When does the tail ln(r)/r⁴ outside a hard core first bind in two dimensions, |m| = 1? Pointwise and averaged bounds

Take H = −∇² − g v(r) (ħ = 1, mass ½) in the continuum in two dimensions, with v(r) = ln(r)/r⁴ outside a hard core at r = 1, where the wavefunction vanishes. Bound states with |m| = 1 appear at g = g₁, g₂, …. Write the radial function at zero energy as f/r, and bound g₁ by iterating from f₀ = 1. Compare the start 1 − 1/r², and the case of |m| = 2.

Bounds are rounded outwards (lower ones down, upper ones up), and Temple's parameter ρ is rounded down. Errors and gaps come from the printed numbers.

Let h = Gf be the bounded solution of −h″ + h′/r = v f with h(1) = 0. G has a positive kernel and eigenvalues 1/gⱼ, so g₁ lies between the extremes of f/Gf for any positive f (Collatz–Wielandt). Put fₙ₊₁ = Gfₙ.

v f₀ = ln(r)/r⁴
f₁ = 3/32 − 3/(32r²) − ln(r)/(8r²)
f₀/f₁ has its minimum 1/(3/32) = 32/3 ≈ 10.667 at r = ∞, and diverges at r = 1.
v f₁ = 3 ln(r)/(32r⁴) − 3 ln(r)/(32r⁶) − ln²(r)/(8r⁶)
f₂ = 5/864 − 9/(1024r²) − 3 ln(r)/(256r²) + 83/(27648r⁴) + 19 ln(r)/(2304r⁴) + ln²(r)/(192r⁴)
f₁/f₂ has its minimum (3/32)/(5/864) = 81/5 = 16.2 at r = ∞, and has its maximum, from the slopes, (1/16)/(29/13824) = 864/29 ≈ 29.793 at r = 1.
v f₂ = 5 ln(r)/(864r⁴) − 9 ln(r)/(1024r⁶) − 3 ln²(r)/(256r⁶) + 83 ln(r)/(27648r⁸) + 19 ln²(r)/(2304r⁸) + ln³(r)/(192r⁸)
f₃ = 6575/21233664 − 5/(9216r²) − 5 ln(r)/(6912r²) + 83/(294912r⁴) + 19 ln(r)/(24576r⁴) + ln²(r)/(2048r⁴) − 1031/(21233664r⁶) − 181 ln(r)/(884736r⁶) − 59 ln²(r)/(221184r⁶) − ln³(r)/(9216r⁶)
f₂/f₃ has its minimum (5/864)/(6575/21233664) = 24576/1315 ≈ 18.689 at r = ∞, and has its maximum, from the slopes, (29/13824)/(113/1179648) = 7424/339 ≈ 21.900 at r = 1. Then f₄ is found in the same way, but not written out.

G is symmetric, so aᵢ₊ⱼ = ∫₁^∞ v fᵢ fⱼ dr/r depends only on i + j, and each aₖ/aₖ₊₁ is a Rayleigh quotient above g₁.
a₀ = 1/16 = 0.0625
a₁ = 3/512 − 1/384 − 1/864 = 29/13824 ≈ 0.002097801, a₀/a₁ = 864/29 ≈ 29.79310
a₂ = 5/13824 − 1/4096 − 1/9216 + 83/1769472 + 19/589824 + 1/131072 = 113/1179648 ≈ 0.00009579129, a₁/a₂ = 7424/339 ≈ 21.89971
a₃ ≈ 4.636666×10⁻⁶, a₂/a₃ ≈ 20.65952
a₄ ≈ 2.278653×10⁻⁷, a₃/a₄ ≈ 20.34828

Temple's inequality needs a number ρ ≤ g₂. Here Tr G = ∫₁^∞ r v (1 − 1/r²) dr/2 = 3/32 = 0.09375, so g₁ ≤ a₁/a₂ ≤ 21.9 gives g₂ ≥ 1/(3/32 − 1/21.9) ≥ 20.7. Likewise Tr G² = 77/27648 ≈ 0.0027850 gives g₂ ≥ 37.7. With ρ = 37.7, g₁ ≥ (ρaₖ₊₁ − aₖ)/(ρaₖ₊₂ − aₖ₊₁) if the numerator is positive, and k = 0 gives about 0.0165871/0.00151353. The row for fₙ gives the extremes of fₙ₋₁/fₙ, and then Temple's lower and Rayleigh's upper bound from the unrounded moments up to a₂ₙ, each pair with its relative gap.

iterate | least ratio | greatest | gap/g₁ | Temple | Rayleigh | gap/g₁
f₁ | 10.6 | none | open | 10.9 | 21.9 | 54%
f₂ | 16.2 | 29.8 | 67% | 19.98 | 20.35 | 1.8%
f₃ | 18.6 | 21.9 | 16% | 20.200 | 20.232 | 0.16%
f₄ | 19.67 | 20.66 | 4.9% | 20.2179 | 20.2210 | 0.015%

A validated node count gives 20.21977 < g₁ < 20.21978, and g₂ ≈ 64.09. Measured from the middle of that interval, the last step divided the least ratio's error by 2.9 and Rayleigh's by 10. Knowing g₂ ≥ 64 would raise Temple's bound at f₂ to 20.203, and cut its error from 1.2% to 0.083%.

Starting instead from f₀ = 1 − 1/r²:
v f₀ = ln(r)/r⁴ − ln(r)/r⁶
f₁ = 11/144 − 3/(32r²) − ln(r)/(8r²) + 5/(288r⁴) + ln(r)/(24r⁴)
f₀/f₁ has its minimum 1/(11/144) = 144/11 ≈ 13.091 at r = ∞, and has its maximum, from the slopes, 2/(5/144) = 288/5 = 57.6 at r = 1.
v f₁ = 11 ln(r)/(144r⁴) − 3 ln(r)/(32r⁶) − ln²(r)/(8r⁶) + 5 ln(r)/(288r⁸) + ln²(r)/(24r⁸)
f₂ = 121/27648 − 11/(1536r²) − 11 ln(r)/(1152r²) + 83/(27648r⁴) + 19 ln(r)/(2304r⁴) + ln²(r)/(192r⁴) − 1/(4608r⁶) − ln(r)/(1152r⁶) − ln²(r)/(1152r⁶)
f₁/f₂ has its minimum (11/144)/(121/27648) = 192/11 ≈ 17.455 at r = ∞, and has its maximum, from the slopes, (5/144)/(5/3456) = 24 at r = 1.
a₀ = 1/16 − 1/18 + 1/64 = 13/576 ≈ 0.02256944
a₁ = 11/2304 − 49/10368 − 1/864 + 1/576 + 1/1536 − 1/5760 − 1/12000 = 5293/5184000 ≈ 0.001021026, a₀/a₁ = 117000/5293 ≈ 22.10467
a₂ = 326873/6635520000 ≈ 0.00004926110, a₁/a₂ = 6775040/326873 ≈ 20.72683
So a₁/a₂ gives g₁ ≤ 20.73, an error of 2.5% instead of 8.3%, and f₁/f₂ lies between 17.4 and 24.0, a gap of 33% instead of 67%.

For |m| = 2, the radial function is f/r², −h″ + 3h′/r = v f with h(1) = 0, and aᵢ₊ⱼ = ∫₁^∞ v fᵢ fⱼ dr/r³. From f₀ = 1:
v f₀ = ln(r)/r⁴
f₁ = 1/18 − 1/(18r²) − ln(r)/(12r²)
f₀/f₁ has its minimum 1/(1/18) = 18 at r = ∞, and diverges at r = 1.
v f₁ = ln(r)/(18r⁴) − ln(r)/(18r⁶) − ln²(r)/(12r⁶)
f₂ = 619/331776 − 1/(324r²) − ln(r)/(216r²) + 5/(4096r⁴) + 17 ln(r)/(4608r⁴) + ln²(r)/(384r⁴)
f₁/f₂ has its minimum (1/18)/(619/331776) = 18432/619 ≈ 29.777 at r = ∞, and has its maximum, from the slopes, (1/36)/(29/82944) = 2304/29 ≈ 79.448 at r = 1.
a₀ = 1/36 ≈ 0.02777778
a₁ = 1/648 − 1/1152 − 1/3072 = 29/82944 ≈ 0.0003496335, a₀/a₁ = 2304/29 ≈ 79.44828
a₂ = 619/11943936 − 1/20736 − 1/55296 + 1/81920 + 17/2304000 + 1/640000 = 3109/466560000 ≈ 6.663666×10⁻⁶, a₁/a₂ = 163125/3109 ≈ 52.46864
a₃ ≈ 1.4063616×10⁻⁷, a₂/a₃ = 114610176/2418839 ≈ 47.38231
a₄ ≈ 3.0723356×10⁻⁹, a₃/a₄ ≈ 45.77500
Tr G³ = 45721/3732480000 ≈ 0.000012249 and g₁ ≤ a₁/a₂ ≤ 52.47 allow ρ = 57.2. Temple's quotient at f₂ is about (1.38072×10⁻⁶)/(3.51014×10⁻⁸), so the moments give 39.3 ≤ g₁ ≤ 45.8, while f₁/f₂ lies between 29.7 and 79.5. These gaps are 15% and 111% of the node count's g₁ ≈ 44.77.